From DG towards DQG, one inequality at a time: silicon tetrafluoride (SiF₄), (8e, 8o)

The model geometry is Td, with these bond lengths in Å: each Si–F 1.57. H is the Coulomb Hamiltonian of 8 electrons in the 8 natural orbitals of a ¹A₁ CASSCF/cc-pVDZ solution, with 21 inner orbitals (9 a₁, 2 a₂, 5 b₁, 5 b₂) kept full. This finite model is defined by its integrals in double precision, and its lower bounds say nothing about the continuum.

Orbitals (C2v labels; main atomic weights; outer means beyond the valence shells):
1 (a₁): σ(Si–F); F 2p 66%, Si 3s 26%
2 (a₁): σ(Si–F); F 2p 79%, Si 3p 10%
3 (b₁): σ(Si–F1, Si–F2); F1/F2 2p 78%, Si 3p 10%
4 (b₂): σ(Si–F3, Si–F4); F3/F4 2p 78%, Si 3p 10%
5 (a₁): σ*(Si–F); Si 3s 60%, F 2p 18%, non-valence 14%
6 (a₁), 7 (b₁), 8 (b₂): partly outer

The determinant Φ with occupations |22220000⟩ lies at −686.9353 hartree. E is H's lowest singlet eigenvalue, in millihartree (mEh) from there, and −E will be called the correlation energy. Starting from the DG lower bound, how much does each short violated inequality of type Q buy?

Energy bounds are rounded outwards (lower ones down, upper ones up). The gaps and percentages that follow come from the printed numbers.

⟨H⟩ is linear in the one- and two-electron density matrices (the moments), so its minimum under conditions that every state obeys is a lower bound, here certified in interval arithmetic. The minimizing moments are called the optimum. With annihilators a, occupations n = a†a and their total N, ⟨B†B⟩ ≥ 0 for any linear combination B of monomials aa (D), a†a† (Q) or a†a (G). The moments are spin-invariant, and obey the sum rules ⟨X(N − 8)⟩ = ⟨XS_z⟩ = 0 for X = 1 or a†a.

Full CI (492 ¹A₁ functions) gives a state Ψ with the leading weights |22220000⟩ 0.975, |21121010⟩ 0.0022, |21211001⟩ 0.0022, |11221100⟩ 0.0017, |12121010⟩ 0.0017, |12211001⟩ 0.0017 and occupations 1.990, 1.986, 1.986, 1.986, 0.021, 0.010, 0.010, 0.010. Ψ proves E ≤ −68.2151 and is numerically exact, so a lower bound's gap to that is its own slack. DG gives E ≥ −68.8769, a gap of 0.97% of the correlation energy, and DQG gives E ≥ −68.7541 (0.79%, in 0.2 s). Each step below finds a few monomials that expose a violation in the last optimum, imposes the condition on all their combinations (a small block of its matrix), and minimizes again. Progress is given as a share of the way from DG to DQG. Moments are uncertified, and those of the DG optimum include the occupations 1.990, 1.986, 1.986, 1.986, 0.021, 0.010, 0.010, 0.010.

Step 1. The optimum violates Q on orbitals 3 [σ(Si–F1, Si–F2)] and 4 [σ(Si–F3, Si–F4)]. Take B₁ = a†₄↑a†₄↓ and B₂ = a†₃↑a†₃↓.
rounded mean of | Ψ | DG
B₁†B₁ = (1−n₄↑)(1−n₄↓) = 1 − n₄↑ − n₄↓ + n₄↑n₄↓ | 0.0038 | 0.0023
B₂†B₂ = (1−n₃↑)(1−n₃↓) = 1 − n₃↑ − n₃↓ + n₃↑n₃↓ | 0.0038 | 0.0023
B₁†B₂ = a₄↓a₄↑a†₃↑a†₃↓ = a†₃↑a†₃↓a₄↓a₄↑ | 0.0004 | −0.0052
In the last column the cross term's size exceeds the Cauchy–Schwarz limit √(0.0023×0.0023) = 0.0023. For B = B₁ + B₂, ⟨B†B⟩ = 0.0023 + 0.0023 − 2×0.0052 = −0.0058, against 0.0084 in Ψ. Then E ≥ −68.8766, up by 0.0003, and 0.2% of the way.

Step 2. The optimum violates Q on orbital 2 [σ(Si–F)]. For B = a†₂↑a†₂↓, B†B = (1−n₂↑)(1−n₂↓) = 1 − n₂↑ − n₂↓ + n₂↑n₂↓ has the mean 0.002 in Ψ, but −0.002 in that optimum. Then E ≥ −68.8762, up by 0.0004, and 0.6% of the way.

Step 3. The optimum violates Q on orbitals 3 [σ(Si–F1, Si–F2)], 4 [σ(Si–F3, Si–F4)] and 5 [σ*(Si–F)]. Take B₁ = a†₅↑a†₅↓, B₂ = a†₄↑a†₄↓ and B₃ = a†₃↑a†₃↓.
rounded mean of | Ψ | after step 2
B₁†B₁ = (1−n₅↑)(1−n₅↓) = 1 − n₅↑ − n₅↓ + n₅↑n₅↓ | 0.9838 | 0.9837
B₂†B₂ = (1−n₄↑)(1−n₄↓) = 1 − n₄↑ − n₄↓ + n₄↑n₄↓ | 0.0038 | 0.0026
B₃†B₃ = (1−n₃↑)(1−n₃↓) = 1 − n₃↑ − n₃↓ + n₃↑n₃↓ | 0.0038 | 0.0026
B₁†B₂ = a₅↓a₅↑a†₄↑a†₄↓ = a†₄↑a†₄↓a₅↓a₅↑ | −0.0347 | −0.0375
B₁†B₃ = a₅↓a₅↑a†₃↑a†₃↓ = a†₃↑a†₃↓a₅↓a₅↑ | −0.0347 | −0.0375
B₂†B₃ = a₄↓a₄↑a†₃↑a†₃↓ = a†₃↑a†₃↓a₄↓a₄↑ | 0.0004 | −0.0026
For B = B₁ + 9B₂ + 9B₃, the last column gives ⟨B†B⟩ = 0.9837 + 81×0.0026 + 81×0.0026 − 18×0.0375 − 18×0.0375 − 162×0.0026 = −0.3663, against 0.4150 in Ψ. Then E ≥ −68.8754, up by 0.0008, and 1.2% of the way.

Step 4. The optimum violates Q on orbitals 2 [σ(Si–F)] and 5 [σ*(Si–F)]. Take B₁ = a†₅↑a†₅↓ and B₂ = a†₂↑a†₂↓.
rounded mean of | Ψ | after step 3
B₁†B₁ = (1−n₅↑)(1−n₅↓) = 1 − n₅↑ − n₅↓ + n₅↑n₅↓ | 0.9838 | 0.9836
B₂†B₂ = (1−n₂↑)(1−n₂↓) = 1 − n₂↑ − n₂↓ + n₂↑n₂↓ | 0.0021 | 0.0000
B₁†B₂ = a₅↓a₅↑a†₂↑a†₂↓ = a†₂↑a†₂↓a₅↓a₅↑ | −0.0347 | −0.0375
In the last column B₂ has a mean square of about zero, which by Cauchy–Schwarz leaves no room for such a cross term. For B = B₁ + 17B₂, ⟨B†B⟩ = 0.9836 + 289×0.0000 − 34×0.0375 = −0.2914, against 0.4109 in Ψ. Then E ≥ −68.8748, up by 0.0006, and 1.7% of the way.

Step 5. The optimum violates Q on orbitals 2 [σ(Si–F)], 3 [σ(Si–F1, Si–F2)] and 5 [σ*(Si–F)]. Take B₁ = a†₅↑a†₅↓, B₂ = a†₃↑a†₃↓ and B₃ = a†₂↑a†₂↓.
rounded mean of | Ψ | after step 4
B₁†B₁ = (1−n₅↑)(1−n₅↓) = 1 − n₅↑ − n₅↓ + n₅↑n₅↓ | 0.9838 | 0.9836
B₂†B₂ = (1−n₃↑)(1−n₃↓) = 1 − n₃↑ − n₃↓ + n₃↑n₃↓ | 0.0038 | 0.0030
B₃†B₃ = (1−n₂↑)(1−n₂↓) = 1 − n₂↑ − n₂↓ + n₂↑n₂↓ | 0.0021 | 0.0014
B₁†B₂ = a₅↓a₅↑a†₃↑a†₃↓ = a†₃↑a†₃↓a₅↓a₅↑ | −0.0347 | −0.0375
B₁†B₃ = a₅↓a₅↑a†₂↑a†₂↓ = a†₂↑a†₂↓a₅↓a₅↑ | −0.0347 | −0.0374
B₂†B₃ = a₃↓a₃↑a†₂↑a†₂↓ = a†₂↑a†₂↓a₃↓a₃↑ | 0.0021 | −0.0003
For B = B₁ + 8B₂ + 12B₃, the last column gives ⟨B†B⟩ = 0.9836 + 64×0.0030 + 144×0.0014 − 16×0.0375 − 24×0.0374 − 192×0.0003 = −0.1780, against 0.5446 in Ψ. Then E ≥ −68.8745, up by 0.0003, and 2.0% of the way.

Step 6. The optimum violates Q on orbitals 2 [σ(Si–F)], 4 [σ(Si–F3, Si–F4)] and 5 [σ*(Si–F)]. Take B₁ = a†₅↑a†₅↓, B₂ = a†₄↑a†₄↓ and B₃ = a†₂↑a†₂↓.
rounded mean of | Ψ | after step 5
B₁†B₁ = (1−n₅↑)(1−n₅↓) = 1 − n₅↑ − n₅↓ + n₅↑n₅↓ | 0.9838 | 0.9836
B₂†B₂ = (1−n₄↑)(1−n₄↓) = 1 − n₄↑ − n₄↓ + n₄↑n₄↓ | 0.0038 | 0.0029
B₃†B₃ = (1−n₂↑)(1−n₂↓) = 1 − n₂↑ − n₂↓ + n₂↑n₂↓ | 0.0021 | 0.0019
B₁†B₂ = a₅↓a₅↑a†₄↑a†₄↓ = a†₄↑a†₄↓a₅↓a₅↑ | −0.0347 | −0.0375
B₁†B₃ = a₅↓a₅↑a†₂↑a†₂↓ = a†₂↑a†₂↓a₅↓a₅↑ | −0.0347 | −0.0374
B₂†B₃ = a₄↓a₄↑a†₂↑a†₂↓ = a†₂↑a†₂↓a₄↓a₄↑ | 0.0021 | −0.0003
For B = B₁ + 9B₂ + 12B₃, the last column gives ⟨B†B⟩ = 0.9836 + 81×0.0029 + 144×0.0019 − 18×0.0375 − 24×0.0374 − 216×0.0003 = −0.1453, against 0.5902 in Ψ. Then E ≥ −68.8744, up by 0.0001, and 2.0% of the way.

Step 7. The optimum violates Q on orbitals 1, 2 [σ(Si–F)] and 3 [σ(Si–F1, Si–F2)]. Take B₁ = a†₂↑a†₃↓, B₂ = a†₁↑a†₃↓ and B₃ = a†₁↓a†₃↑.
rounded mean of | Ψ | after step 6
B₁†B₁ = (1−n₂↑)(1−n₃↓) = 1 − n₂↑ − n₃↓ + n₂↑n₃↓ | 0.00176 | 0.00206
B₂†B₂ = (1−n₁↑)(1−n₃↓) = 1 − n₁↑ − n₃↓ + n₁↑n₃↓ | 0.00125 | 0.00196
B₃†B₃ = (1−n₁↓)(1−n₃↑) = 1 − n₁↓ − n₃↑ + n₁↓n₃↑ | 0.00125 | 0.00196
B₁†B₂ = −(1 − n₃↓)a†₁↑a₂↑ | 0.00145 | 0.00189
B₁†B₃ = a₃↓a₂↑a†₁↓a†₃↑ = a†₁↓a†₃↑a₃↓a₂↑ | −0.00145 | −0.00189
B₂†B₃ = a₃↓a₁↑a†₁↓a†₃↑ = a†₁↓a†₃↑a₃↓a₁↑ | −0.00121 | −0.00099
For B = 2B₁ − B₂ + B₃, the last column gives ⟨B†B⟩ = 4×0.00206 + 0.00196 + 0.00196 − 4×0.00189 − 4×0.00189 + 2×0.00099 = −0.00098, against 0.00036 in Ψ. Then E ≥ −68.8744, with no visible gain.

Step 8. The optimum violates Q on orbitals 1, 2 [σ(Si–F)] and 4 [σ(Si–F3, Si–F4)]. Take B₁ = a†₂↑a†₄↓, B₂ = a†₁↑a†₄↓ and B₃ = a†₁↓a†₄↑.
rounded mean of | Ψ | after step 7
B₁†B₁ = (1−n₂↑)(1−n₄↓) = 1 − n₂↑ − n₄↓ + n₂↑n₄↓ | 0.001761 | 0.002086
B₂†B₂ = (1−n₁↑)(1−n₄↓) = 1 − n₁↑ − n₄↓ + n₁↑n₄↓ | 0.001251 | 0.002031
B₃†B₃ = (1−n₁↓)(1−n₄↑) = 1 − n₁↓ − n₄↑ + n₁↓n₄↑ | 0.001251 | 0.002031
B₁†B₂ = −(1 − n₄↓)a†₁↑a₂↑ | −0.001445 | −0.001825
B₁†B₃ = a₄↓a₂↑a†₁↓a†₄↑ = a†₁↓a†₄↑a₄↓a₂↑ | 0.001445 | 0.001814
B₂†B₃ = a₄↓a₁↑a†₁↓a†₄↑ = a†₁↓a†₄↑a₄↓a₁↑ | −0.001214 | −0.001062
For B = 5B₁ + 3B₂ − 3B₃, the last column gives ⟨B†B⟩ = 25×0.002086 + 9×0.002031 + 9×0.002031 − 30×0.001825 − 30×0.001814 + 18×0.001062 = −0.001346, against 0.001695 in Ψ. Then E ≥ −68.8743, up by 0.0001, and 2.1% of the way.

At step 8, withdrawing the block of step 1, 2, 3, 4, 5, 6, 7 or 8 would cost under 0.0001, under 0.0001, 0.0009, under 0.0001, 0.0002, 0.0002, 0.0001 or 0.0001 mEh. After step 8 the search finds nothing more to add. After step 8, the whole matrix still has an eigenvalue of −0.0067 in Q.